A Delsarte–Yudin test of the axes through an extended cyclic code of length 22 and dimension 10 over GF(2) as a ground state of 1/r² on ℝP²¹

N = 512 undirected axes in ℝ²² act as classical particles. Two at an angle θ have the distance r = sin θ. The energy E sums 1/r² over all 130816 pairs, and E₀ is its minimum. The candidate is the axes through the sequences of length 21 over GF(2) that obey the linear recurrence with characteristic polynomial z¹⁰ + z⁸ + z⁶ + z⁴ + z³ + 1, each followed by its sum, with each symbol replaced by ±1 and the whole vector normalized.

Bounds are rounded outwards (lower ones down, upper ones up). Unlike other decimals, differences from a bound (also as percentages) use its printed value.

Words that differ in w places have the inner product 1 − (1/11)w. The code is linear, and listing it gives each word's partners as 21 at w = 6, 210 at w = 8, 280 at w = 10, 280 at w = 12, 210 at w = 14, 21 at w = 16, 1 at w = 22. Opposite points share an axis, so the counts at ± each inner product are added and halved.

With t = cos²θ, a pair has f(t) = 1/(1 − t). The zonal polynomials of ℝP²¹ are P₁ = (22t − 1)/21, P₂ = (208t² − 48t + 1)/161, P₃ = (1456t³ − 728t² + 78t − 1)/805, P₄ = (8704t⁴ − 7168t³ + 1680t² − 112t + 1)/3105, P₅ = (330752t⁵ − 391680t⁴ + 152320t³ − 22400t² + 1050t − 7)/70035, … Decimals are calculated from unrounded values, and then rounded.
t | partners n | f | P₁ | P₂ | P₃ | P₄ | P₅
1/121 | 280 | 121/120 | −3/77 | 9041/2357201 | −0.00050220 | 5.9620×10⁻⁵ | 3.3112×10⁻⁶
9/121 | 210 | 121/112 | 1/33 | −2969/336743 | 0.0017058 | −0.00023168 | −1.9737×10⁻⁵
25/121 | 21 | 121/96 | 13/77 | −559/2357201 | −0.0038753 | 0.00071372 | 0.00011345
So E/N = ½ Σ n f = 51425/192. The candidate's structure factors S_k = 1 + Σ n P_k are S₁ = 0, S₂ = 6656/30613, S₃ = 1.1362, S₄ = 0.98303, S₅ = 0.99916, so it's a 1-design. Any configuration's S_k are sums of squares, and for h = Σ c_k P_k,
2E/N = 512c₀ − h(1) + Σ n (f − h) + Σ_(k≥1) c_k S_k.
A bound needs h ≤ f and c₁, c₂, … ≥ 0.

Interpolating f at its own 1/121, 1/121, 9/121, 9/121, 25/121, 25/121 gives Newton coefficients 121/120, 14641/14400, 1.098438, 1.186705, 1.495743, 1.88526, and h = 1.052618 + 1.261555 P₁ + 1.443248 P₂ + 1.461713 P₃ + 1.079886 P₄ + 0.3991939 P₅. It proves E₀/N ≥ 266.121, and misses the candidate by (c₂S₂ + c₃S₃ + c₄S₄ + c₅S₅)/2 ≈ 1.72.

In an ideal 2-design, the 511 partners would have Σt = 245/11, Σt² = 21/11. Radau quadrature puts them at 0 and the root of 35t − 3, with weights 251.15, 259.85. The divided differences of f at 0, 3/35, 3/35 are
order 0: 1, 35/32, 35/32
order 1: 35/32, 1225/1024
order 2: 1225/1024
Newton's products expand as
t = 1/22 + (21/22) P₁
t(t − 3/35) = 1/560 + (9/65) P₁ + (161/208) P₂
So h = 189569/180224 + (177135/146432) P₁ + (197225/212992) P₂. The slack f − h = (1225/1024)t(t − 3/35)²/(1 − t) is nonnegative on [0, 1). Hence E₀/N ≥ (512c₀ − h(1))/2 = (512 × 189569/180224 − 51/16)/2, and
267.680 ≤ E₀/N ≤ 267.839.

These bounds differ by 0.159, which is 14% of the 1.11 saved over random positions. Of the slack, 5.3% comes from t = 1/121, 0.8% from t = 9/121, 30.2% from t = 25/121 and 63.7% from S₂.

Lower degrees give 267.14 (degree 1, contacts at 0.044).